Cutting a C₁₂H₁₂ cation with one pentagon into fragments: lower bounds in the Hubbard model

The neutral parent is C₁₂H₁₂, with the SMILES C=CC(=C)C=C1C=CC(C=C)=C1. Its 12 carbons, numbered in that order, have one π orbital each, and the 12 bonds are 1–2–3–4, 5–6–…–11, 3–5, 6–12 and 9–12. The Hamiltonian is H = −t Σ hᵢⱼ + U Σ nᵢ↑nᵢ↓, where hᵢⱼ = Σσ (c†ᵢσ cⱼσ + h.c.) hops along a bond. Here t = 1 and U = 12, so energies are in units of t.

We bound E₀, the lowest energy of this finite lattice model with 11 π electrons, using interacting pieces of at most five atoms.

Bounds are rounded outwards (lower ones down, upper ones up, after a tiny safety margin that can shift even round values). Gaps and percentages come from the printed numbers.

From above, the best determinant found, with Sᶻ = 3/2, gives −3.196 and a Lanczos vector of spin 1/2 over 731,808 determinants gives E₀ ≤ −4.476, with a hopping energy of −6.59. For a lower bound, put xᵢ = nᵢ − 1 and qᵢ = xᵢ²/2. Since Σxᵢ = −1, the on-site terms equal 12Σqᵢ − 6, and any multiple μ(Σxᵢ + 1) can be subtracted. If H is cut into pieces, E₀ is at least the sum of their lowest eigenvalues, each taken over all electron numbers N and spins S (Anderson's bound).

Start with the bonds. Each term is shared equally among those of the 12 pieces that contain it. Here μ = −5.4, which leaves a constant of −0.6. Like pieces share a row.

piece | how many | N, S | energy ≥
−h₁₂ + 12q₁ + 6q₂ + 5.4x₁ + 2.7x₂ | 2 | 1, 1/2 | −0.562
−h₂₃ + 6q₂ + 4q₃ + 2.7x₂ + 1.8x₃ | 8 | 1, 1/2 | −0.752
−h₃₄ + 4q₃ + 12q₄ + 1.8x₃ + 5.4x₄ | 1 | 1, 1/2 | −0.620
−h₇₈ + 6(q₇ + q₈) + 2.7(x₇ + x₈) | 1 | 1, 1/2 | −0.701

So E₀ ≥ −0.6 − 2×0.562 − 8×0.752 − 0.620 − 0.701 = −9.061. The pieces' ground states disagree: ⟨q₂⟩ is 0.238 in {2, 3} but 0.287 in {1, 2} (the trial state has 0.026). Moving a little of a term to the piece where it contributes the higher energy raises the sum.

The next table tunes the shares, then adds a free-electron piece that spans the whole graph (its minimum is −Σ|one-electron levels|), and then lets overlapping pieces trade terms Sᵢ·Sⱼ, xᵢxⱼ and longer hops that cancel in the sum. Each entry has its own tuned μ. A piece that lies inside a larger one is dropped. A linking piece is a bond that those rings miss, with its neighbours if that makes at most six.

pieces | how many | atoms in each | equal | tuned | free piece | trades | gap/hopping energy | seconds
bonds | 12 | 2 | −8.583 | −8.535 | −8.465 | −8.465 | 61% | 2.5
stars (an atom and its neighbours) | 9 | 3–4 | −6.070 | −5.388 | −5.388 | −5.377 | 14% | 6.3
connected triples | 15 | 3 | −6.600 | −5.980 | −5.980 | −5.943 | 22% | 6.7
pentagons with linking pieces | 5 | 5 | −5.411 | −4.855 | −4.854 | −4.806 | 5.0% | 10
connected sets of four | 20 | 4 | −6.110 | −5.282 | −5.282 | −5.107 | 9.6% | 29
bonds with all their neighbours | 9 | 4–5 | −5.768 | −5.001 | −5.001 | −4.873 | 6.0% | 19

For the pentagons with linking pieces, the three steps remove 59%, 0.1% and 5% of the equal shares' gap.

Here is a whole certificate on the pentagons with linking pieces, with the shares from the column “tuned” rounded. Here μ = −4.3, which leaves a constant of −1.7. A piece's slack is its mean in the trial state less its bound.

piece | copies | N, S | energy ≥ | slack
−h₁₂ − 0.88h₂₃ − 0.72h₃₄ − 0.48h₃₅ + 12q₁ + 11.46q₂ + 8.07q₃ + 8.58q₄ + 2.76q₅ + 4.3x₁ + 4.13x₂ + 2.97x₃ + 3.07x₄ + 1.05x₅ | 1 | 4, 0 | −0.781 | 0.038
−0.12h₂₃ − 0.28h₃₄ − 0.3h₃₅ − 0.21h₅₆ + 0.54q₂ + 3.01q₃ + 3.42q₄ + 2.92q₅ + 1.18q₆ + 0.17x₂ + 1.06(x₃ + x₅) + 1.23x₄ + 0.49x₆ | 1 | 5, 1/2 | −0.249 | 0.038
−0.22h₃₅ − 0.79h₅₆ − 0.36h₆₇ − 0.45h₆,₁₂ + 0.92q₃ + 6.32q₅ + 6.88q₆ + 1.76q₇ + 2.65q₁₂ + 0.27x₃ + 2.19x₅ + 2.52x₆ + 0.62x₇ + 0.99x₁₂ | 1 | 5, 1/2 | −0.536 | 0.104
−0.64h₆₇ − 0.55h₆,₁₂ − h₇₈ − 0.72h₈₉ − 0.61h₉,₁₂ + 3.94q₆ + 10.24q₇ + 10.47q₈ + 5.02q₉ + 6.63q₁₂ + 1.29x₆ + 3.68x₇ + 3.79x₈ + 1.7x₉ + 2.28x₁₂ | 1 | 4, 1 | −0.891 | 0.113
−0.28h₈₉ − (h₉,₁₀ + h₁₀,₁₁) − 0.39h₉,₁₂ + 1.53q₈ + 6.98q₉ + 12(q₁₀ + q₁₁) + 2.72q₁₂ + 0.51x₈ + 2.6x₉ + 4.3(x₁₀ + x₁₁) + 1.03x₁₂ | 1 | 4, 0 | −0.704 | 0.091

So E₀ ≥ −1.7 − 0.781 − 0.249 − 0.536 − 0.891 − 0.704 = −4.861. The slacks add up to 0.384, which is this certificate's gap up to rounding, and 29% of that lies in the piece on {6, 7, 8, 9, 12}. The best entry in the table of all the cuts gives −4.806 ≤ E₀ ≤ −4.476.